The fourth S° level of four bosons on a centre of charge 18, by projecting the repulsion

Four identical spinless bosons of unit mass and charge −1 move around a fixed charge Z = 18. In the continuum and in atomic units, H = Σᵢ(pᵢ²/2 − 18/rᵢ) + Σᵢ<ⱼ 1/rᵢⱼ. The sector S° has L = 0 and odd parity, with multiplets at E₁ ≤ E₂ ≤ …. Enclose E₄.

Bounds and ranges are rounded outwards (lower ends down, upper ends up), with the blocks' levels rounded down. The shares kept and each step's gap come from the printed numbers.

Without repulsion the orbitals lie at −162/n², and S° begins with 1s2p3p4p and 1s2p3d4d at −230.625; 1s2p3p5p and 1s2p3d5d at −226.98; 1s2p3p6p and 1s2p3d6d at −225. So E₄ ≥ −226.98. As Z → ∞ the fourth level becomes 95.5% 1s2p3d5d and 4.5% 1s2p3p5p. The hydrogenic Slater integrals of 1s2p3d5d, in units of Z, are F⁰ = 59/243, G¹ = 112/2187 for 1s2p; F⁰ = 1819/16384, G² = 81/65536 for 1s3d; F⁰ = 402821/10077696, G² = 99875/272097792 for 1s5d; F⁰ = 207677/1953125, F² = 14502/390625, G¹ = 0.03737, G³ = 0.02180 for 2p3d; F⁰ = 0.03881, F² = 0.006179, G¹ = 0.005496, G³ = 0.003455 for 2p5d; F⁰ = 0.03545, F² = 0.008320, F⁴ = 0.004077, G⁰ = 0.001784, G² = 0.002837, G⁴ = 0.002446 for 3d5d.

For a projector P on pair functions, Cauchy–Schwarz gives 1/r₁₂ ≥ P(P r₁₂ P)⁻¹P (Bazley). With a single function this replaces ⟨1/r₁₂⟩ by 1/⟨r₁₂⟩. At Z = 18 the six pairs of 1s2p3d5d S° are:
pair | number | ⟨1/r₁₂⟩ | ⟨r₁₂⟩ | share kept
1s2p P° | 1 | F⁰ + G¹/3 = 4.678 | 0.2838 | 75%
1s3d D | 1 | F⁰ + G²/5 = 2.003 | 0.5894 | 85%
1s5d D | 1 | F⁰ + G²/5 = 0.7208 | 1.919 | 72%
2p3d D° | 1 | F⁰ − F²/5 − G¹/5 + 3G³/35 = 1.679 | 0.6751 | 88%
2p5d D° | 1 | F⁰ − F²/5 − G¹/5 + 3G³/35 = 0.6619 | 1.944 | 78%
3d5d Pᵉ | 1 | F⁰ + F²/7 − 4F⁴/21 − G⁰ − G²/7 + 4G⁴/21 = 0.6145 | 2.002 | 81%
Summed over pairs, that keeps 8.24 of a repulsion of 10.4. With 1s2p3p5p mixed in, the first-order repulsion is 0.57621Z = 10.4.

Let P cover all pairs from 1s, 2p–5p, 3d–5d, so that a boson outside this set feels no repulsion. Lower all omitted orbitals of each l to the first of them, written for instance ≥4f (Fox). This comparison Hamiltonian splits into blocks. The inner block, with all four in the set, has 112 states, starting at −221.478, −220.869, −218.633 and −218.148. The others have infinitely degenerate levels. Here are the lowest few, one for each symmetry of the core, which is named by its largest component:
1s2p P° + ≥4f, ≥4f: −198.721 − 162/16 − 162/16 ≥ −218.971
1s2p3p Pᵉ + ≥6p: −213.744 − 162/36 ≥ −218.244
1s2p3d D° + ≥6d: −213.394 − 162/36 ≥ −217.894
1s3d4d Fᵉ + ≥4f: −186.599 − 162/16 ≥ −196.724
The first undercuts −218.148, so E₄ ≥ −218.971.

Next we add hydrogenic shells or compact orbitals r^(l+j) exp(−14.4r), j = 0, 1, …, whose one-boson levels are also replaced by lower bounds. Compact (1,1) means one s and one p in all. At each step E₄ lies above the lesser of the two block columns, and below full CI in the same orbitals, all verified in interval arithmetic. Gaps are relative to 9.902, the best CI energy's rise above −226.98, and times leave out the integrals and the other moves.
step | added | states | inner block's fourth level | lowest other block | CI | gap | seconds | other moves tried, and their gaps
1 | 1s, 2p–5p, 3d–5d | 112 | −218.148 | P° + ≥4f, ≥4f at −218.971 | −216.583 | 24% | 0.1 | –
2 | 6p, 4f | 302 | −218.126 | D° + ≥6d at −217.872 | −216.611 | 15% | 0.2 | compact (1,1): 19%
3 | compact (1,1) | 491 | −217.705 | D° + ≥6d at −217.458 | −216.658 | 11% | 0.2 | 7p, 6d: 11%
4 | 7p, 6d | 1050 | −217.667 | D° + ≥7d at −216.249 | −216.998 | 6.8% | 0.2 | compact (2,2,1): 7.4%
5 | compact (2,2,1) | 2123 | −217.400 | D° + ≥7d at −216.008 | −217.026 | 3.8% | 0.2 | 8p, 7d: 6.3%
6 | compact (3,3,2,1) | 4840 | −217.279 | D° + ≥7d at −215.911 | −217.047 | 2.3% | 0.4 | 8p, 7d: 3.4%; 5f: 3.7%
7 | compact (5,4,3,2) | 10076 | −217.225 | D° + ≥7d at −215.873 | −217.061 | 1.7% | 0.9 | 8p, 7d: 2.1%; 5f: 2.3%
8 | compact (7,6,5,4,3) | 43365 | −217.169 | D° + ≥7d at −215.836 | −217.078 | 0.92% | 16 | 8p, 7d: 1.4%; 5f: 1.6%
Step 2 moves the limiting block's ≥4f to ≥5f for two bosons, worth 162(1/16 − 1/25 + 1/16 − 1/25) = 7.29, and the bound, now set by the inner block, gains 0.845. Thus −217.169 ≤ E₄ ≤ −217.078, from step 8.

These diagnostics are uncertified, and use unrounded values. The last CI state's repulsion of 9.41 comes mainly from the pair symmetries below. The fourth column is the share that the projection misses in each step's own CI state. The last is how far the fourth inner level, whichever state that then is, falls if this symmetry's repulsion is dropped.
symmetry | pairs | repulsion | missed at steps 1–8 | fall
P° | 1.08 | 4.44 | 18%, 17%, 6.5%, 6.4%, 3.5%, 2.4%, 1.8%, 1.2% | 5.59
D | 1.92 | 2.34 | 14%, 14%, 14%, 7.3%, 1.6%, 0.44%, 0.25%, 0.090% | 0.909
D° | 1.92 | 2.02 | 11%, 10%, 10%, 4.6%, 2.7%, 0.99%, 0.51%, 0.15% | 0.563
Pᵉ | 1.08 | 0.620 | 15%, 15%, 15%, 4.7%, 4.0%, 3.1%, 2.4%, 1.8% | 0.917
In all 0.070 is missed, 77% of it in P° pairs, against a last gap of 0.091. Traces aside, the CI state (in brackets, the inner block's) has 1.000 (1.000) s, 1.083 (1.083) p and 1.917 (1.917) d bosons, and in unscreened orbitals it includes 76% (77%) 1s2p3d5d, 13% (11%) 1s2p3d6d, 4.0% (3.9%) 1s2p3d4d and 3.0% (3.1%) 1s2p3p5p.

Only a core of unnatural parity couples with a free boson to S°. The S° continuum starts at the lowest Pᵉ level of three bosons, which a separate calculation puts in [−212.643, −212.641]. So E₄ is bound by 4.435 to 4.528. Step 8's other eigenvalues put E₁ in [−220.250, −220.172], E₂ in [−219.835, −219.764] and E₃ in [−217.452, −217.373]. With the inner block's next level in place of its fourth, the lower bound on E₅ first clears −217.078 at step 4, with −216.416, and reaches −215.976 at step 8, which proves E₅ − E₄ ≥ 1.102.

Beyond first order, Δ = E₄ + (1261/1800)Z² − 0.57621Z lies in [−0.561, −0.469]. Projection and CI at other charges give:
Z = 6 (1s, 2p–10p, 3d–9d, 4f–5f, 5g + 25 compact): E₄ in [−22.262, −22.245], Δ in [−0.500, −0.482]
Z = 10 (1s, 2p–7p, 3d–7d, 4f + 25 compact): E₄ in [−64.807, −64.773], Δ in [−0.514, −0.479]